Blume–Capel model on the simple cubic lattice, with J₁, J₂, J₃ and D

The infinite simple cubic lattice consists of the integer points (x, y, z), with metric R² = x² + y² + z². Each site has a spin S = 0 or ±1, and H = Σ J SᵢSⱼ + Σ D Sᵢ², counting each pair once, with couplings labelled by symmetry class.

class | R² | example | pairs per site
1 | 1 | (0,0,0) to (1,0,0) | 3
2 | 2 | (0,0,0) to (1,1,0) | 6
3 | 3 | (0,0,0) to (1,1,1) | 4

Bound the ground-state energy per site, E₀, for (J₁, J₂, J₃, D) = (−3, 1, 1, 2), (4, 2, 1, 13), (3, 2, −1, 1), (−2, −1, 1, 1) and (4, 2, 1, 3).

With spatial averages Q = ⟨S²⟩ and C = ⟨SᵢSⱼ⟩, the energy per site is E = 3J₁C₁ + 6J₂C₂ + 4J₃C₃ + DQ. An inequality that holds in every state of a small cluster can be averaged over all the cluster's symmetry images. That makes it a linear constraint on these moments in any configuration, periodic or not. Below, a, b, c, … are the values on a cluster's sites, in order, and brackets give the classes of their pairs. Each step adds a constraint that the last optimum violates, and minimizes E again. The steps were picked from a wider search, with the final certificate known.

For (−3, 1, 1, 2), E = 2Q − 9C₁ + 6C₂ + 4C₃. Term by term, E ≥ −19 at the moments (Q, C₁, C₂, C₃) = (0, 1, −1, −1).
On the pair a (0,0,0), b (1,0,0) [in class 1], the integer N = a−b has ⟨N⟩ = 0 and ⟨N²⟩ = 2Q − 2C₁, so N(N−1) ≥ 0 gives L₁ = Q − C₁ ≥ 0. It was −1 at the last optimum; now linear programming gives E ≥ −17 at (1, 1, −1, −1).
On the right triangle a (0,0,0), b (1,0,0), c (0,1,0) [ab, ac in class 1; bc in 2], (2a−b−c)(2a−b−c−1) ≥ 0 gives L₂ = 3Q − 4C₁ + C₂ ≥ 0. It was −2; now E ≥ −25/2 at (1, 1/2, −1, −1).
On the sites of L₂, −ab − ac + bc ≥ −1 in all 3³ states, so L₃ = 1 − 2C₁ + C₂ ≥ 0. It was −1; now E ≥ −28/3 at (1/3, 0, −1, −1).
On (0,0,0), (1,1,1) [in class 3], a² + b² + 2ab ≥ 0 in all 3² states, so L₄ = Q + C₃ ≥ 0. It was −2/3; now E ≥ −8 at (1, 0, −1, −1).
On (0,0,0), (1,1,0), (0,0,1) [ac in 1; ab in 2; bc in 3], ab + ac + bc ≥ −1 in all 3³ states, so L₅ = 1 + C₁ + C₂ + C₃ ≥ 0. It was −1; now E ≥ −7 at (1, 1/3, −1/3, −1).
The certificate is E + 7 = 5L₃ + 2L₄ + L₅ + (1 + C₃), in which no term is negative. From above, a search of periodic cells suggests S = −1 where z ≡ 0 mod 2; otherwise S = +1 (2-site cell). Per cell SᵢSⱼ sums to 2 over 6, −4 over 12 and −8 over 8 pairs, which matches the optimum, so E₀ = −7.
Relative to the ordering energy (a uniformly random configuration’s energy minus this one’s), 4/3 + 7 = 25/3, the gap went 144%, 120%, 66%, 28%, 12%, 0, and dropping one constraint reopens it to 48% (L₃), 11% (L₄) or 12% (L₅). For general couplings the multipliers are 2J₂ − J₁ on L₃, D on L₄, J₁ + 4J₂ on L₅ and 4J₃ − J₁ − 4J₂ − D on (1 + C₃). Varying D alone, the proof holds for 0 ≤ D ≤ 3.

For (4, 2, 1, 13), E = 13Q + 12C₁ + 12C₂ + 4C₃. With L₁ to L₅, E ≥ −20 at (0, −1, −1, 1).
On the sites of L₁, a² + b² + 2ab ≥ 0 in all 3² states, so L₆ = Q + C₁ ≥ 0. It was −1; now E ≥ −79/7 at (1/7, −1/7, −1, 1/7).
On the sites of L₂, 2a² + b² + c² + 3ab + 3ac + 2bc ≥ 0 in all 3³ states, so L₇ = 2Q + 3C₁ + C₂ ≥ 0. It was −8/7; now E ≥ −113/19 at (7/19, 1/19, −17/19, −3/19).
On (1,0,0), (0,1,0), (0,0,1) [all pairs in class 2], a² + b² + c² + 2ab + 2ac + 2bc ≥ 0 in all 3³ states, so L₈ = Q + 2C₂ ≥ 0. It was −27/19; now E ≥ −3/2 at (1/2, −1/4, −1/4, −1/2).
On the sites of L₅, b² + c² + ab + ac + 2bc ≥ 0 in all 3³ states, so L₉ = 2Q + C₁ + C₂ + 2C₃ ≥ 0. It was −1/2; now E ≥ −2/3 at (2/3, −1/3, −1/3, −1/3).
On the rectangle a (0,0,0), b (1,1,0), c (0,0,1), d (1,1,1), add these lines, whose means follow the arrows:
  a² + b² + c² + d² → 4Q
  2(ac + bd) → 4C₁
  2(ab + cd) → 4C₂
  2(ad + bc) → 4C₃
Over 3⁴ states the least sum is 0, so L₁₀ = Q + C₁ + C₂ + C₃ ≥ 0. It was −1/3; now E ≥ 0 at (0, 0, 0, 0).
The certificate is E = 2L₆ + 2L₇ + 3L₈ + 4L₁₀. Take S = 0 everywhere. Per cell SᵢSⱼ sums to 0 over 3, 0 over 6 and 0 over 4 pairs, which matches the optimum, so E₀ = 0.
Relative to the ordering energy, 26/3, the gap went 231%, 130%, 69%, 17%, 7.7%, 0, and dropping one constraint reopens it to 35% (L₇), 40% (L₈) or 7.7% (L₁₀). Dropping just L₆ costs nothing. For general couplings the multipliers are 2D − 3J₁ − 6J₂ on L₆, (6J₁ + 6J₂ − 4J₃ − 2D)/3 on L₇, (6J₂ + D − 3J₁ − 4J₃)/3 on L₈ and 4J₃ on L₁₀. Varying J₃ alone, the proof holds for 0 ≤ J₃ ≤ 5/2.

For (3, 2, −1, 1), E = Q + 9C₁ + 12C₂ − 4C₃. With L₁ to L₁₀, E ≥ −27/2 at (1, −1/2, −1/2, 1).
On the sites of L₂, ab + ac + bc ≥ −1 in all 3³ states, so L₁₁ = 1 + 2C₁ + C₂ ≥ 0. It was −1/2; now E ≥ −45/4 at (1, −1/4, −1/2, 1).
On the sites of L₈, ab + ac + bc ≥ −1 in all 3³ states, so L₁₂ = 1 + 3C₂ ≥ 0. It was −1/2; now E ≥ −31/3 at (2/3, −1/3, −1/3, 1).
On the sites of L₄, (b−a)(b−a−1) ≥ 0 gives L₁₃ = Q − C₃ ≥ 0. It was −1/3; now E ≥ −10 at (1, −1/3, −1/3, 1).
The certificate is E + 10 = (9/2)L₁₁ + (5/2)L₁₂ + L₁₃ + 3(1 − C₃). Take S = −1 where y + z ≡ 0 mod 2; otherwise S = +1 (2-site cell). Per cell SᵢSⱼ sums to −2 over 6, −4 over 12 and 8 over 8 pairs, which matches the optimum, so E₀ = −10.
Relative to the ordering energy, 2/3 + 10 = 32/3, the gap went 33%, 12%, 3.1%, 0, and dropping one constraint reopens it to 19% (L₁₁), 12% (L₁₂) or 3.1% (L₁₃). The simpler choice of S = 0 everywhere has moments (0, 0, 0, 0), so the certificate's nonzero terms are L₁₁ = 1, L₁₂ = 1 and 1 − C₃ = 1, and it lies (9/2)·1 + (5/2)·1 + 3·1 = 10 above the lower bound.

For (−2, −1, 1, 1), E = Q − 6C₁ − 6C₂ + 4C₃. With L₁ to L₁₃, E ≥ −15 at (1, 1, 1, −1).
On the sites of L₅, (2a−b−c)(2a−b−c−1) ≥ 0 gives L₁₄ = 3Q − 2C₁ − 2C₂ + C₃ ≥ 0. It was −2; now E ≥ −9 at (1, 2/3, 1/3, −1).
On the sites of L₅, −ab − ac + bc ≥ −1 in all 3³ states, so L₁₅ = 1 − C₁ − C₂ + C₃ ≥ 0. It was −1; now E ≥ −7 at (1, 1, 1, 1).
The certificate is E + 7 = L₁ + 4L₁₅ + (1 − C₁) + 2(1 − C₂). Take S = +1 everywhere. Per cell SᵢSⱼ sums to 3 over 3, 6 over 6 and 4 over 4 pairs, which matches the optimum, so E₀ = −7.
Relative to the ordering energy, 2/3 + 7 = 23/3, the gap went 104%, 26%, 0, and dropping one constraint reopens it to 26% (L₁₅). Dropping just L₁ costs nothing. As Q = 1 + L₁ − (1 − C₁), and Q ≤ 1 always, any configuration within ε of E₀ has 1 − ε ≤ Q ≤ 1.

For (4, 2, 1, 3), E = 3Q + 12C₁ + 12C₂ + 4C₃. With L₁ to L₁₅, E ≥ −19/3 at (1, −1/3, −1/3, −1/3).
On the cube a (0,0,0), b (1,0,0), c (0,1,0), d (1,1,0), e (0,0,1), f (1,0,1), g (0,1,1), k (1,1,1), add:
  a² + b² + c² + d² + e² + f² + g² + k² → 8Q
  2(ab + ac + ae + bd + bf + cd + cg + dk + ef + eg + fk + gk) → 24C₁
  2(ad + af + ag + bc + be + bk + ce + ck + df + dg + ek + fg) → 24C₂
  2(ak + bg + cf + de) → 8C₃
Over 3⁸ states the least sum is 0, so L₁₆ = Q + 3C₁ + 3C₂ + C₃ ≥ 0. It was −4/3; now E ≥ −1 at (1, −1, 1, −1).
The certificate is E + 1 = 4L₁₆ + (1 − Q). Take S = −1 where z ≡ 0 mod 2; otherwise S = +1 (2-site cell). Per cell SᵢSⱼ sums to 2 over 6, −4 over 12 and −8 over 8 pairs, and the moments are (1, 1/3, −1/3, −1), so E₀ = −1.
Relative to the ordering energy, 2 + 1 = 3, the gap went 178%, 0, and dropping one constraint reopens it to 178% (L₁₆). The simpler choice of S = 0 everywhere has moments (0, 0, 0, 0), so the certificate's nonzero term is 1 − Q = 1, and it lies 1 above the lower bound.

The searches whose results were kept took 0.6 s.